A donor in a prolate valley

The masses along x, y and z are 1, 1 and 20. In effective atomic units H = ½p_x² + ½p_y² + 0.025p_z² − 1/r. Enclose E, the second level with L_z = m = 0 and even parity under z → −z, in the 3D continuum.

Bounds are rounded outwards (lower ones down, upper ones up). Gaps and percentages come from the printed numbers.

Lowering every inverse mass to 0.05 leaves a Coulomb level with n = 2, so E ≥ −1/(2·0.05·2²) ≥ −2.5000.

To prove E ≥ ε, show that H − ε has at most one negative eigenvalue. For a share t of the kinetic energy, write H − ε = [t(p² + λ²)/2 − 1/r] + W. The bracket is diagonal in the Sturmians, which are Coulomb functions with the common exponent λ and ⟨1/r⟩ = 1. Its entries are tλn − 1, with n = radial nodes + ℓ + 1, so only the first few are negative. W is a sum of squares ‖Xψ‖². Projecting each Xψ on a few Sturmians can only lower it, and leaves a finite matrix (Bazley–Fox).

Take t = 0.05, λ = 5.5 and ε = −0.7563, so that W = 0.475(p_x² + p_y²) + 0.00005. Drop the last term, which is positive. Let c₁ to c₁₂ be ψ's coefficients on (nℓ) = 1s, 2s, 3s, 3d, 4s, 4d, 5s, 5d, 5g, 6s, 6d, 6g. The bracket is nonnegative on all others, and on these it gives
  −0.725c₁² − 0.45c₂² − 0.175c₃² − 0.175c₄² + 0.1c₅² + 0.1c₆² + 0.375c₇² + 0.375c₈² + 0.375c₉² + 0.65c₁₀² + 0.65c₁₁² + 0.65c₁₂².
Projected on n ≤ 5, the term in p_x² + p_y² adds
  1.692(c₁ + (31√2/68)c₂ − (3√3/34)c₃ + (21√6/68)c₄ − (4/17)c₅ + (7/17)c₆ − (5√5/34)c₇ + (5√14/68)c₈ − (5√6/68)c₁₀ + (√21/34)c₁₁)²
  + 2.382(c₂ + (25√6/93)c₃ − (5√3/93)c₄ − (8√2/31)c₅ + (14√2/31)c₆ − (5√10/31)c₇ + (5√7/31)c₈ − (5√3/31)c₁₀ + (√42/31)c₁₁)²
  + 2.809(c₃ − (√2/10)c₄ + (3√3/10)c₅ − (3√3/50)c₆ − (√15/5)c₇ + (√42/10)c₈ − (3√2/10)c₁₀ + (3√7/25)c₁₁)²
  + 2.613(c₄ + (2√6/15)c₆ − (√21/21)c₈ + (2√105/21)c₉ − (√14/35)c₁₁ + (√42/21)c₁₂)²
  + 2.613(c₅ − (1/5)c₆ − (√6/3)c₁₀ + (2√21/15)c₁₁)²
  + 2.508(c₆ − (√21/14)c₁₁ + (5√7/14)c₁₂)².
The sum has the diagonal 0.967, 2.64, 3.71, 3.48, 3.88, 4.28, 2.86, 2.24, 2.86, 3.14, 2.34, 3.14. Eliminating c₁₂ down to c₁ gives the pivots 3.14, 2.11, 1.49, 2.66, 1.69, 0.804, 1.70, 0.979, 1.05, 0.203, 0.026, −0.687. With only one negative pivot, E ≥ −0.7563.

Now every square is projected on n ≤ N + 1 and ℓ ≤ max ℓ + 1. The upper bound is Rayleigh–Ritz's on n ≤ N, with its own λ, and both are checked in interval arithmetic.
N | max ℓ | functions | λ | t | lower | upper | gap/binding | seconds, given λ
2 | 1 | 2 | 7 | 0.048 | −1.27 | −0.18 | 2.8 | 0.05
3 | 2 | 4 | 6.5 | 0.049 | −1.20 | −0.22 | 2.5 | 0.04
5 | 4 | 9 | 5 | 0.049 | −0.76 | −0.301 | 1.2 | 0.05
7 | 6 | 16 | 5 | 0.041 | −0.53 | −0.346 | 0.48 | 0.06
10 | 9 | 30 | 4 | 0.049 | −0.415 | −0.370 | 0.12 | 0.06
14 | 10 | 54 | 4 | 0.049 | −0.3944 | −0.3808 | 0.035 | 0.09
20 | 12 | 98 | 4 | 0.048 | −0.3891 | −0.3844 | 0.012 | 0.1
28 | 15 | 168 | 4 | 0.048 | −0.38740 | −0.38577 | 0.0042 | 0.1
40 | 19 | 310 | 8 | 0.012 | −0.38669 | −0.38644 | 6.5e-4 | 0.2
56 | 24 | 572 | 10 | 0.0077 | −0.386563 | −0.386546 | 4.4e-5 | 0.7
The binding energy obeys 0.386546 ≤ −E ≤ 0.386563, and relative gaps use its lower end. The earlier lower bounds fall short of the best upper one by 547% (heaviest mass) and 95.7% (the worked projection).

At N = 40 and ε = −0.38669, W = 0.494(p_x² + p_y²) + 0.019p_z² + 0.00269. Without the term in p_x² + p_y², the bound is −6.7; without p_z², the bound is −0.64.

Keeping only the lowest angular momenta, at N = 40 and the same λ, with t searched afresh:
max ℓ | its weight in ψ at N = 56 (uncertified) | lower | upper
0 | 0.6429 | −1.11 | −0.18
2 | 0.1905 | −0.71 | −0.26
4 | 0.0971 | −0.55 | −0.324
6 | 0.0429 | −0.451 | −0.357
8 | 0.0169 | −0.409 | −0.374

The best Ritz function's moments (uncertified) are ⟨1/r⟩ ≈ 0.773, ⟨x² + y²⟩ ≈ 3.32, ⟨z²⟩ ≈ 0.850, ⟨p_x² + p_y²⟩ ≈ 0.489 and ⟨p_z²⟩ ≈ 5.68.

Other levels, bounded the same way:
sector | level | lower | upper | level − E ≥ | ≤
m = 0, odd in z | 1 | −0.51265 | −0.51264 | −0.12611 | −0.12607
m = 1, even in z | 1 | −0.18428 | −0.18427 | 0.20226 | 0.20230
m = 1, odd in z | 1 | −0.13551 | −0.13550 | 0.25103 | 0.25107
m = 0, even in z | 1 | −1.05117 | −1.05114 | −0.66463 | −0.66457

Varying the mass along z:
mass along z | binding at least | at most
6 | 0.24243 | 0.24244
14 | 0.33816 | 0.33818
20 | 0.38654 | 0.38657
28 | 0.43613 | 0.43632